Temple and Lehmann bounds for a sum of two powers in the p wave

In the continuum in three dimensions, H = −∇² + V(r) (ħ = 1, mass ½), with V(r) = r² − 15/√r. Bound the lowest level E with ℓ = 1, using N-term polynomials in r times r² e^(−2.5r) or in r² times r² e^(−r²) as reduced radial functions. Errors are relative to the kinetic energy.

Bounds are rounded outwards (lower ones down, upper ones up), and Temple's parameter ρ is rounded down. Errors and the gap come from the printed numbers.

Temple's bound, E ≥ ⟨H⟩ − σ²/(ρ − ⟨H⟩) with σ² = ⟨H²⟩ − ⟨H⟩², follows from (H − E)(H − ρ) ≥ 0. It needs a ρ above ⟨H⟩ and no higher than the rest of this sector's spectrum. Interval arithmetic shows V + 2/r² ≥ 3.19 + 0.18831725/sinh²(0.47r) − 20.60089101 sech²(0.47r). That Pöschl–Teller potential, a constant plus α²s(s − 1)/sinh²(αr) − α²b(b + 1) sech²(αr) with α = 0.47, s = 1.55 and b = 9.17, adds −α²(b − s − 2n)² to that constant for n nodes. It therefore has its second level at 3.19 − (0.47·5.62)² ≈ −3.787, so take ρ = −3.8. For reference, node counting gives −9.0986587 < E < −9.0986586, with a kinetic energy near 5.14. The tables give the N-term Ritz upper bound, that state's variance and Temple bound, and Lehmann's lower bound. Brackets give errors from the middle of the node count's interval.

For u = r² e^(−2.5r), Hu/u = 10/r − 15/√r − 6.25 + r². ⟨1/r⟩ = 5/4 = 1.25, ⟨1/√r⟩ = 35√5 √π/128 ≈ 1.083722 and ⟨r²⟩ = 6/5 = 1.2, so ⟨H⟩ ≈ −8.80583. The square is 100/r² − 300/r^(3/2) + 100/r + 187.5/√r + 39.0625 + 20r − 30r^(3/2) − 12.5r² + r⁴, so ⟨H²⟩ ≈ 208.333 − 464.452 + 125.000 + 203.198 + 39.063 + 20.000 − 32.187 − 15.000 + 2.688 ≈ 86.643 and σ² ≈ 9.100. Temple subtracts 9.100/5.006 ≈ 1.818.
With u normalized and ru added, the matrices of 1, H and H² are S ≈ [[1, 1], [1, 1.2]], H ≈ [[−8.80583, −9.20025], [−9.20025, −9.90528]] and G ≈ [[86.6428, 80.5978], [80.5978, 89.1265]]. From the unrounded entries, Ritz's equation is λ² + 10.3589λ + 12.8980 ≈ 0. Lehmann's bound, the best Temple bound in the span, is the root below ρ of det(G − ρH − λ(H − ρS)), here λ² − 20.4132λ − 272.481 ≈ 0.
N | Ritz | its σ² | its Temple bound | Lehmann
1 | −8.805 (5.7%) | 9.10 | −10.63 (30%) | −10.63 (30%)
2 | −8.91 (3.7%) | 3.84 | −9.67 (11%) | −9.21 (2.2%)
3 | −9.0907 (0.15%) | 0.157 | −9.121 (0.43%) | −9.111 (0.24%)
4 | −9.0936 (0.098%) | 0.249 | −9.141 (0.82%) | −9.110 (0.22%)
6 | −9.09854 (0.0023%) | 0.0156 | −9.1015 (0.055%) | −9.0998 (0.022%)
8 | −9.098642 (0.00032%) | 0.00156 | −9.09894 (0.0055%) | −9.09880 (0.0028%)
At N = 8 (50 ms), the Ritz state's innermost 1% of probability carries 63% of σ², and its outermost 1% carries 30%. The node count's ρ = −3.42 would take Lehmann's bound to −9.098686 (0.00053%).

For u = r² e^(−r²), Hu/u = −15/√r + 10 − 3r². ⟨1/√r⟩ ≈ 1.01356685 and ⟨r²⟩ = 5/4 = 1.25, so ⟨H⟩ ≈ −8.953503. The square is 225/r − 300/√r + 100 + 90r^(3/2) − 60r² + 9r⁴, so ⟨H²⟩ ≈ 239.36537 − 304.07005 + 100.00000 + 102.62364 − 75.00000 + 19.68750 ≈ 82.60646 and σ² ≈ 2.4412. Temple subtracts 2.4412/5.1535 ≈ 0.4737.
Adding r²u gives S ≈ [[1, 1.25], [1.25, 2.1875]], H ≈ [[−8.9535, −11.1664], [−11.1664, −15.6845]] and G ≈ [[82.6065, 102.3], [102.3, 135.173]]. From the unrounded entries, Ritz's equation is λ² + 11.7667λ + 25.1873 ≈ 0. Lehmann's is λ² + 6.50032λ − 27.4710 ≈ 0.
N | Ritz | its σ² | its Temple bound | Lehmann
1 | −8.95 (2.9%) | 2.44 | −9.43 (6.4%) | −9.43 (6.4%)
2 | −8.95 (2.9%) | 2.45 | −9.43 (6.4%) | −9.42 (6.3%)
3 | −9.061 (0.73%) | 1.21 | −9.30 (3.9%) | −9.22 (2.4%)
4 | −9.072 (0.52%) | 1.01 | −9.27 (3.3%) | −9.22 (2.4%)
6 | −9.0892 (0.18%) | 0.575 | −9.198 (1.9%) | −9.170 (1.4%)
8 | −9.0942 (0.087%) | 0.370 | −9.165 (1.3%) | −9.150 (1.0%)
At N = 8 (60 ms), the Ritz state's innermost 1% of probability carries 66% of σ², and its outermost 1% carries 4%.

With ρ = −3.8, the tables give at best −9.09880 ≤ E ≤ −9.098642, a gap of 0.0031%.